Diffusion coefficient of an exclusion process whose hops depend on four neighbours

Each site of an infinite chain is empty (0) or holds a particle (1). Strings of adjacent sites change at these rates:
001000 ⇌ 000100: 3 both ways
001001 ⇌ 000101: 1 both ways
001010 ⇌ 000110: 1 both ways
001011 ⇌ 000111: 2 both ways
011000 ⇌ 010100: 1 both ways
011001 ⇌ 010101: 2 both ways
011010 ⇌ 010110: 1 both ways
011011 ⇌ 010111: 1 both ways
101000 ⇌ 100100: 1 both ways
101001 ⇌ 100101: 5 both ways
101010 ⇌ 100110: 2 both ways
101011 ⇌ 100111: 5 both ways
111000 ⇌ 110100: 2 both ways
111001 ⇌ 110101: 5 both ways
111010 ⇌ 110110: 1 both ways
111011 ⇌ 110111: 3 both ways
In equilibrium the sites are independent, and 0, 1 have probabilities 3/4, 1/4. Particles are conserved, so there is no gap: if nothing else is conserved, hydrodynamics predicts that a wave of small wave number k relaxes at the rate Dk². Bound the Green–Kubo coefficient D.

Bounds are rounded outwards (lower ones down, upper ones up). Percentages come from the printed bounds, and the one after “at least” is rounded down.

The density is 1/4, and the particle number's variance per site is χ = 3/16. By the Varadhan–Spohn formula, Dχ is the infimum of ΣPc(d + δG)². The sum is over the forward moves, of probability P, rate c and particle displacement d, and δG is the change in any weighted count G of local patterns. G = 0 gives Dχ ≤ (243/4096)(3) + (81/4096) + (81/4096) + (27/4096)(2) + (81/4096) + (27/4096)(2) + (27/4096) + (9/4096) + (81/4096) + (27/4096)(5) + (27/4096)(2) + (9/4096)(5) + (27/4096)(2) + (9/4096)(5) + (9/4096) + (3/4096)(3) = 387/1024, so D ≤ 129/64.

Upper bounds. Let N count a pattern, with * for any site. Scaling one count optimally removes b²/A, where b = ΣPc·d·δG and A = ΣPc·δG². For G = N(1**11) − N(11**1), the flux Pc, in units of 1/524288, splits by (d, δG) as (1, −2): 729, (1, −1): 20898, (1, 0): 146250, (1, 1): 29538, (1, 2): 729. The distinct gains from a pattern of up to 5 sites that contains no 0, alone or less its mirror image:
G | b | A | D ≤
N(1*11) | −27/4096 | 0.05685 | 2.012
N(1**11) | 135/16384 | 81/1024 | 2.012
N(1*111) | −27/8192 | 0.01881 | 2.013
N(1*11) − N(11*1) | −27/2048 | 0.1137 | 2.008
N(1**11) − N(11**1) | 135/8192 | 0.1073 | 2.003
N(1*111) − N(111*1) | −27/4096 | 0.03615 | 2.010
Together, N(1**11) − N(11**1) and N(1*111) − N(111*1) have A = [[14067/131072,2619/131072], [2619/131072,9477/262144]] and b = (135/8192, −27/4096). The weights −A⁻¹b = (−0.209, 0.298) remove b·A⁻¹b, and give D ≤ 1.987.

Lower bounds. Take other reversible rates a, of either sign, on the same moves, such that forward minus backward rates in a window equal h(window less its last site) − h(window less its first). Then ΣPa·δG = 0 for every G, and Cauchy–Schwarz gives Dχ ≥ (ΣPad)²/Σ(Pa²/c).
With each rule padded to 6 sites, take a = 9 for 001000→000100, 7 for 001001→000101, 5 for 001010→000110, 7 for 001011→000111, 5 for 011000→010100, 3 for 011001→010101, 5 for 011010→010110, 7 for 011011→010111, 7 for 101000→100100, 5 for 101001→100101, 3 for 101010→100110, 5 for 101011→100111, 7 for 111000→110100, 5 for 111001→110101, 7 for 111010→110110, 9 for 111011→110111. Then h = 9[**1**] − 2[**1*1] − 4[**11*] + 4[**111] + 2[*1**1] + 2[*1*1*] − 4[*1*11] − 4[*11**] + 4[*111*] + 2[1**1*] − 2[1*1**] − 4[11*1*] + 4[111**], where brackets test a pattern. So Dχ ≥ (81/64)²/(10989/2048), and D ≥ 648/407.

Optimizing over all patterns, or all such rates, within a window:
sites | independent choices of a | D ≥ | D ≤ | seconds
2 | – | – | 2.016 | <0.01
3 | – | – | 2.016 | <0.01
4 | – | – | 2.008 | <0.01
5 | – | – | 1.987 | 0.01
6 | 4 | 1.5922 | 1.855 | 0.03
7 | – | – | 1.834 | 0.1
8 | 10 | 1.679 | 1.827 | 0.7
10 | 32 | 1.741 | – | 1

So 1.741 ≤ D ≤ 1.827, a width of 4.7% of the upper bound. The uncorrelated estimate G = 0 is too high by at least 10%. With the same rates at other densities (a on 8 sites, G on 7):
density | bound from G = 0 | D ≥ | D ≤
1/28 | 2.740 | 2.723 | 2.729
1/10 | 2.385 | 2.288 | 2.323
1/2 | 2.250 | 1.863 | 2.103
3/4 | 2.766 | 2.596 | 2.727